Order of two Bloch levels at k = (1/2, 1/2, 1/2) in a body-centred tetragonal lattice with space group I4/mmm

A particle in the infinite continuum has H = −∇² + V, with

V = −0.4 C₁ + 0.2 C₂
C₁ = cos x cos y
C₂ = cos 2x cos y cos z + cos x cos 2y cos z

The coordinates are the phases bᵢ·r of the conventional cell's reciprocal basis, so ∇² = ∂x² + ∂y² + 1.5∂z², with energies in units of ħ²b₁²/2m. Reciprocal vectors G = (h, j, l) have integer entries with h + j + l even, and |G|² = h² + j² + 1.5l².

At Bloch vectors ±k, with k = (1/2, 1/2, 1/2), sector A is even under (x, y, z) → (x, −y, z) and (x, −y, −z), and odd under (−x, y, z). Sector B is even under (−y, −x, z), and odd under (−x, y, z) and (x, y, −z). Bound their lowest levels, E_A and E_B, and Δ = E_B − E_A.

Bounds and percentage ranges are rounded outwards (lower limits down, upper ones up), and each term in a sum's upper bound is rounded up. Percentages, and bounds on Δ for this V, come from the printed numbers.

Term by term, V ≥ v = −(0.4×1 + 0.2×2) = −0.8.

Sector A has symmetrized waves of kinetic energy 0.875, 2.875, 2.875, …, of which 14 are needed.

function | kinetic energy t | mean square
f₁ = sin(x/2) cos(y/2) cos(z/2) | 0.875 | 1/8
f₂ = sin(3x/2) cos(y/2) cos(z/2) | 2.875 | 1/8
f₃ = sin(x/2) cos(3y/2) cos(z/2) | 2.875 | 1/8
f₄ = sin(3x/2) cos(3y/2) cos(z/2) | 4.875 | 1/8
f₅ = sin(3x/2) cos(y/2) cos(3z/2) | 5.875 | 1/8
f₆ = sin(x/2) cos(3y/2) cos(3z/2) | 5.875 | 1/8
f₇ = sin(5x/2) cos(y/2) cos(z/2) | 6.875 | 1/8
f₈ = sin(x/2) cos(5y/2) cos(z/2) | 6.875 | 1/8
f₉ = sin(5x/2) cos(3y/2) cos(z/2) | 8.875 | 1/8
f₁₀ = sin(3x/2) cos(5y/2) cos(z/2) | 8.875 | 1/8
f₁₁ = sin(5x/2) cos(y/2) cos(3z/2) | 9.875 | 1/8
f₁₂ = sin(x/2) cos(5y/2) cos(3z/2) | 9.875 | 1/8
f₁₃ = sin(5x/2) cos(3y/2) cos(3z/2) | 11.875 | 1/8
f₁₄ = sin(3x/2) cos(5y/2) cos(3z/2) | 11.875 | 1/8

C₁f₁ = −(1/4) f₁ + (1/4) f₂ − (1/4) f₃ + (1/4) f₄
C₂f₁ = −(1/8) f₂ − (1/8) f₃ − (1/8) f₅ − (1/8) f₆ + (1/8) f₇ − (1/8) f₈ + (1/8) f₉ + (1/8) f₁₀ + (1/8) f₁₁ − (1/8) f₁₂ + (1/8) f₁₃ + (1/8) f₁₄
Vf₁ = 0.1 f₁ − 0.125 f₂ + 0.075 f₃ − 0.1 f₄ − 0.025 f₅ − 0.025 f₆ + 0.025 f₇ − 0.025 f₈ + 0.025 f₉ + 0.025 f₁₀ + 0.025 f₁₁ − 0.025 f₁₂ + 0.025 f₁₃ + 0.025 f₁₄

So f₁ has energy θ = 0.875 + 0.1 = 0.975, and squared couplings (after normalization) w₂ = 0.125² = 0.015625, w₃ = 0.075² = 0.005625, w₄ = 0.1² = 0.01, w₅ = 0.025² = 0.000625, w₆ = 0.025² = 0.000625, w₇ = 0.025² = 0.000625, w₈ = 0.025² = 0.000625, w₉ = 0.025² = 0.000625, w₁₀ = 0.025² = 0.000625, w₁₁ = 0.025² = 0.000625, w₁₂ = 0.025² = 0.000625, w₁₃ = 0.025² = 0.000625 and w₁₄ = 0.025² = 0.000625. W = V − v is nonnegative with mean 0.9 in f₁, so Cauchy–Schwarz gives W ≥ |Wf₁⟩⟨Wf₁|/⟨f₁, Wf₁⟩ (Aronszajn). This rank-one term lifts the lowest level of −∇² + v from 0.075 to at least E, for any E between that and the next level, 2.075, at which Σ w/(t + v − E) ≤ 0.9²/(E − 0.075) − 0.9. At E = 0.952 the left side is 0.02125/1.123 + 0.01/3.123 + 0.00125/4.123 + 0.00125/5.123 + 0.00125/7.123 + 0.00125/8.123 + 0.00125/10.123 ≤ 0.0190 + 0.0033 + 0.0004 + 0.0003 + 0.0002 + 0.0002 + 0.0002 = 0.0236 and the right is at least 0.0236, so E_A ≥ 0.952. V averages 0 in f₂, so f₁ + u f₂ has energy (0.975 − 0.25 u + 2.875 u²)/(1 + u²), and u = 0.066 gives E_A ≤ 0.967.

Sector B starts at t = 0.875, 2.875, 3.875, …, of which nine are needed.

function | t | mean square
g₁ = sin(x/2) sin(y/2) sin(z/2) | 0.875 | 1/8
g₂ = sin(3x/2) sin(y/2) sin(z/2) + sin(x/2) sin(3y/2) sin(z/2) | 2.875 | 1/4
g₃ = sin(3x/2) sin(3y/2) sin(z/2) | 4.875 | 1/8
g₄ = sin(3x/2) sin(y/2) sin(3z/2) + sin(x/2) sin(3y/2) sin(3z/2) | 5.875 | 1/4
g₅ = sin(5x/2) sin(y/2) sin(z/2) + sin(x/2) sin(5y/2) sin(z/2) | 6.875 | 1/4
g₆ = sin(3x/2) sin(3y/2) sin(3z/2) | 7.875 | 1/8
g₇ = sin(5x/2) sin(3y/2) sin(z/2) + sin(3x/2) sin(5y/2) sin(z/2) | 8.875 | 1/4
g₈ = sin(5x/2) sin(y/2) sin(3z/2) + sin(x/2) sin(5y/2) sin(3z/2) | 9.875 | 1/4
g₉ = sin(5x/2) sin(3y/2) sin(3z/2) + sin(3x/2) sin(5y/2) sin(3z/2) | 11.875 | 1/4

C₁g₁ = (1/4) g₁ − (1/4) g₂ + (1/4) g₃
C₂g₁ = −(1/8) g₂ + (1/4) g₃ + (1/8) g₄ + (1/8) g₅ − (1/4) g₆ − (1/8) g₇ − (1/8) g₈ + (1/8) g₉
Vg₁ = −0.1 g₁ + 0.075 g₂ − 0.05 g₃ + 0.025 g₄ + 0.025 g₅ − 0.05 g₆ − 0.025 g₇ − 0.025 g₈ + 0.025 g₉

Here θ = 0.875 − 0.1 = 0.775, and w₂ = 0.075²×2 = 0.01125, w₃ = 0.05² = 0.0025, w₄ = 0.025²×2 = 0.00125, w₅ = 0.025²×2 = 0.00125, w₆ = 0.05² = 0.0025, w₇ = 0.025²×2 = 0.00125, w₈ = 0.025²×2 = 0.00125 and w₉ = 0.025²×2 = 0.00125. Now W has mean 0.7, and E = 0.764 lies between 0.075 and 2.075. The sum is 0.01125/1.311 + 0.0025/3.311 + 0.00125/4.311 + 0.00125/5.311 + 0.0025/6.311 + 0.00125/7.311 + 0.00125/8.311 + 0.00125/10.311 ≤ 0.0086 + 0.0008 + 0.0003 + 0.0003 + 0.0004 + 0.0002 + 0.0002 + 0.0002 = 0.0110, against 0.7²/0.689 − 0.7 ≥ 0.0111, so E_B ≥ 0.764. V averages −0.05 in g₂, so g₁ + u g₂ has energy (0.775 + 0.3 u + 5.65 u²)/(1 + 2 u²), and u = −0.036 gives E_B ≤ 0.770.

So far −0.203 ≤ Δ ≤ −0.182, which already puts B lower. Now let P project on a sector's n functions of least kinetic energy, listed above or not. Ritz's upper bound ignores the rest. Schur's lower bound keeps the couplings to them, but lowers V to −0.8 among them. Aronszajn's lowers W = V + 0.8 ≥ 0 to WP(PWP)⁻¹PW, and also bounds the second level, which Temple's inequality needs.

sector | n | Ritz (upper) | Schur | Aronszajn | Temple | (upper − best lower)/splitting | time
A | 1 | 0.975 | 0.951 | 0.952 | 0.940 | 12% | 3 ms
A | 3 | 0.9644 | 0.9602 | 0.9602 | 0.9554 | 2.2% | 2 ms
A | 7 | 0.96157 | 0.96088 | 0.96088 | 0.95885 | 0.36% | 3 ms
A | 19 | 0.9609550 | 0.9609517 | 0.9609517 | 0.9609312 | 0.0017% | 4 ms
B | 1 | 0.775 | 0.764 | 0.764 | 0.758 | 5.7% | 4 ms
B | 3 | 0.7696 | 0.7674 | 0.7674 | 0.7641 | 1.1% | 4 ms
B | 7 | 0.76814 | 0.76768 | 0.76768 | 0.76624 | 0.24% | 4 ms
B | 16 | 0.7677207 | 0.7677195 | 0.7677195 | 0.7677127 | 0.00062% | 5 ms

Hence −0.1932355 ≤ Δ ≤ −0.1932310, and B is lower. Among all the levels at this k (uncertified), E_A is shared by bands 3 and 4 and E_B is band 2.

First-order perturbation theory gives Δ = −0.2. Second order gives 0.975 − 0.02125/2 − 0.01/4 − 0.00125/5 − 0.00125/6 − 0.00125/8 − 0.00125/9 − 0.00125/11 ≈ 0.961008 for A, which is provably too high, by 0.027% to 0.030% of |Δ|. For B it gives 0.775 − 0.01125/2 − 0.0025/4 − 0.00125/5 − 0.00125/6 − 0.0025/7 − 0.00125/8 − 0.00125/9 − 0.00125/11 ≈ 0.767526, which is provably too low, by about 0.10% of |Δ|.

With λV in place of V, the two unrounded second-order sums predict Δ ≈ −0.2 λ + 0.006518 λ².

λ | predicted | certified Δ
−1 | 0.207 | [0.206, 0.207]
0.25 | −0.0496 | [−0.0496, −0.0495]
0.5 | −0.0984 | [−0.0984, −0.0983]
1 | −0.193 | [−0.194, −0.193]
2 | −0.374 | [−0.373, −0.372]
4 | −0.696 | [−0.690, −0.689]